Weighted clusters for the spin-1/2 XXZ model on the pendant-spin ruby lattice, J = (1, 1, 1), Δ = 3

Spins 1/2 sit on the infinite ruby lattice with one extra site hanging from every site. Its 2D cell has twelve sites (A1 to A6, B1 to B6), and A4(0,1) is A4 shifted by (0,1) cells. Each cell's 18 bonds form three symmetry classes:
class 1, J₁ = 1: A1–A3, A1–A6, A2–A4, A2–A5, A3–A6, A4–A5 (making triangles)
class 2, J₂ = 1: A1–A2, A1–A4(0,1), A2–A3(−1,0), A3–A5(0,1), A4–A6(−1,0), A5–A6 (making hexagons)
class 3, J₃ = 1: A1–B1, A2–B2, A3–B6, A4–B3, A5–B4, A6–B5 (to the pendant sites, making dimers)
H = Σ J (SˣᵢSˣⱼ + SʸᵢSʸⱼ + Δ SᶻᵢSᶻⱼ) counts each bond once, with Δ = 3 and ħ = 1. Bound the ground-state energy per site, e.

Bounds are rounded outwards (lower ones down, upper ones up). Unless stated otherwise, gaps and percentages come from the printed numbers.

Let t₁, t₂, t₃ be the means of ⟨SˣSˣ + SʸSʸ⟩ over each class and z₁, z₂, z₃ those of ⟨SᶻSᶻ⟩ over each class. Then e = 0.5 t₁ + 0.5 t₂ + 0.5 t₃ + 1.5 z₁ + 1.5 z₂ + 1.5 z₃. One bond splits by its total Sᶻ, with levels −1.25, −0.25, 0.75. Term by term, e ≥ −(3/2) × 1.25 = −1.8750.

Any state bounds e from above. These repeat a unit along the given cell vectors, perhaps with commuting or disjoint gates on top, so that interval arithmetic can evaluate them on the infinite lattice.
optimized unit | repeated by | e ≤
24 unentangled spins | (1,0) (1,−2) | −0.875 + 10⁻⁶
24 spins with 36 commuting gates exp(−iθSᶻSᶻ), one a bond, in local axes | (1,0) (1,−2) | −0.9319
two 12-site clusters | (1,0) (1,−2) | −0.9230
two 12-site clusters joined by four 4-site gates | (1,0) (1,−2) | −0.9339

For Anderson's cluster bound, spread one cell's total couplings, 6 for t₁, 6 for t₂, 6 for t₃, 18 for z₁, 18 for z₂ and 18 for z₃, over the matching terms in a cluster, to make an operator W. Averaged over its symmetry copies, ⟨W⟩ = 12e in the ground state, so e ≥ λ/12 for its lowest eigenvalue λ. The weights can be tuned, and other terms added with weights that cancel over equivalent places, since neither changes that average. These are five of 38 clusters tried with tuned weights, each the best trade-off of bound and simplicity in its size range, except IV, picked as a weaker contrast:
I, A1 with its five neighbours and two further sites: A1, B1, A3, A6, A2, A4(0,1), A5, A5(0,1)
II, a class-2 bond with its eight neighbours: A1, A2, A5, A6, A3, A4, B1, B2, A3(−1,0), A4(0,1)
III, a class-2 bond with its eight neighbours and two further sites: A1, A2, A5, A6, A3, A4, B1, B2, A3(−1,0), A4(0,1), B3(0,1), B6(−1,0)
IV, a class-1 triangle with its nine neighbours: A1, A3, A6, B1, B5, B6, A2, A5, A2(1,0), A4(1,0), A4(0,1), A5(0,1)
V, a class-2 bond with its eight neighbours and four further sites: A1, A2, A5, A6, A3, A4, B1, B2, A3(−1,0), A4(0,1), B4, B5, B3(0,1), B6(−1,0)

The table has certified lower bounds on e, with the number of free weights in brackets. The gap is from a row's best bound to the best trial state's energy, relative to that energy's magnitude, 0.9339.
cluster | sites | bonds by class | equal weights | tuned weights | added pair terms | added four-site terms | gap | seconds
I | 8 | 5+4+1 | −1.1323 | −0.9743 (6) | −0.9689 (10) | −0.9670 (33) | 3.5% | 0.9
II | 10 | 6+4+2 | −1.0342 | −0.9538 (8) | −0.9517 (18) | not run | 1.9% | 0.9
III | 12 | 6+4+4 | −1.0313 | −0.9490 (10) | −0.9457 (30) | not run | 1.3% | 3
IV | 12 | 6+6+3 | −1.0946 | −0.9640 (2) | none free | not run | 3.2% | 1
V | 14 | 6+4+6 | −0.9799 | −0.9487 (12) | −0.9447 (44) | not run | 1.2% | 28
On V, tuned weights close 68% of the gap from −0.9799 and added pair terms 8.7%. The 10 sites of II beat the 12 of IV by 0.0123.

Number the sites of III from 1 to 12. Each row's terms share its weight evenly.
for | terms | equal weight | mean in a ground state of that W | tuned weight
t₁ | 1–4, 2–3 | 2 | −0.013 | 2.96
t₁ | 1–5, 2–6 | 2 | −0.056 | 2.81
t₁ | 3–6, 4–5 | 2 | −0.172 | 0.23
t₂ | 1–2 | 1.5 | −0.074 | 2.44
t₂ | 1–10, 2–9 | 3 | −0.085 | 3.58
t₂ | 3–4 | 1.5 | −0.411 | −0.02
t₃ | 1–7, 2–8 | 3 | −0.203 | 5.19
t₃ | 9–12, 10–11 | 3 | −0.320 | 0.81
z₁ | 1–4, 2–3 | 6 | 0.020 | 6.11
z₁ | 1–5, 2–6 | 6 | −0.163 | 6.15
z₁ | 3–6, 4–5 | 6 | −0.098 | 5.74
z₂ | 1–2 | 4.5 | −0.198 | 11.33
z₂ | 1–10, 2–9 | 9 | −0.182 | 6.64
z₂ | 3–4 | 4.5 | −0.222 | 0.03
z₃ | 1–7, 2–8 | 9 | −0.239 | 17.88
z₃ | 9–12, 10–11 | 9 | −0.245 | 0.12
Equal weights let z₁ be −0.163 on 1–5 but 0.020 on the equivalent 1–4. Tuning gives these two terms the weights 3.08 and 3.06, and both means become −0.080 in a mixture of the tuned W's lowest states. For total Sᶻ = 0, 1, 2, 3, 4, W's lowest levels are −11.3878, −11.3515, −11.2926, −9.8206, −8.0439, and no other sector goes below the least of them. With these rounded weights, interval Cholesky factorization proves W ≥ −11.3878, so e ≥ −0.9490.

That optimum still tells apart operators that the lattice makes equivalent. Added terms equalize the sets (a), (b) and (c) in turn, each the best of up to four tried, using four of the 20 further free weights.
set | added terms | mean just before its turn | weight
(a) | Sᶻ₁Sᶻ₆, Sᶻ₂Sᶻ₅ | 0.078 | 0.5
(a) | Sᶻ₃Sᶻ₅, Sᶻ₄Sᶻ₆ | 0.048 | −0.32
(a) | Sᶻ₃Sᶻ₉, Sᶻ₄Sᶻ₁₀ | 0.079 | −0.18
(b) | Sᶻ₁Sᶻ₁₂, Sᶻ₂Sᶻ₁₁ | −0.200 | 4.58
(b) | Sᶻ₇Sᶻ₉, Sᶻ₈Sᶻ₁₀ | −0.212 | −4.58
(c) | SˣSˣ + SʸSʸ on 1–3, 2–4 | 0.011 | −0.19
(c) | SˣSˣ + SʸSʸ on 5–10, 6–9 | 0.034 | 0.19
The 16 earlier weights are now 2.86, 2.9, 0.24, 2.88, 3.15, −0.03, 4.96, 1.04, 5.96, 6.62, 5.42, 9.81, 8.25, −0.06, 19.78, −1.78. With this rounding, W ≥ −11.3564, so e ≥ −0.9464, a gain of 0.0026. With unrounded weights, the three steps bring 10%, 82% and 8% of the gain. The table's −0.9457 comes from a separate certificate, with all 30 free weights tuned to seven decimals.

The best lower bound is the table's entry for V with added pair terms, whose certificate isn't printed. So −0.9447 ≤ e ≤ −0.9339, which is 0.0589 to 0.0697 below the unentangled state's −0.875. Diagonalizing 12 sites with periods (1,0) (0,1) gives an uncertified −0.7997, which the upper bound rules out for the infinite lattice.
uncertified mean | optimum of cluster V | best trial state | difference × coefficient in e
t₁ | −0.0398 | −0.0343 | 0.0028
t₂ | −0.0721 | −0.0603 | 0.0059
t₃ | −0.1769 | −0.1372 | 0.0199
z₁ | −0.0806 | −0.0789 | 0.0026
z₂ | −0.2116 | −0.2224 | −0.0162
z₃ | −0.2413 | −0.2441 | −0.0042
The last column adds up to 0.0108, which is cluster V's gap.

Retuning cluster III, without added terms, at other values of Δ gives these bounds, beside some of its uncertified means:
Δ | e ≥ | z₁ | z₂ | z₃
0 | −0.3703 | −0.02 | −0.05 | −0.11
1 | −0.4954 | −0.06 | −0.09 | −0.18
2 | −0.6974 | −0.08 | −0.17 | −0.22
4 | −1.2209 | −0.08 | −0.23 | −0.24
5 | −1.5011 | −0.08 | −0.24 | −0.25
7 | −2.0717 | −0.08 | −0.24 | −0.25
Used as a trial state at another Δ, the original ground state has energy e + (0.5 z₁ + 0.5 z₂ + 0.5 z₃)(Δ − 3), which can't be below that row's bound. Since e ≤ −0.9339, Δ = 5 gives 0.5 z₁ + 0.5 z₂ + 0.5 z₃ ≥ (−1.5011 + 0.9339)/2 ≥ −0.284 and Δ = 2 gives 0.5 z₁ + 0.5 z₂ + 0.5 z₃ ≤ (−0.6974 + 0.9339)/(−1) ≤ −0.236.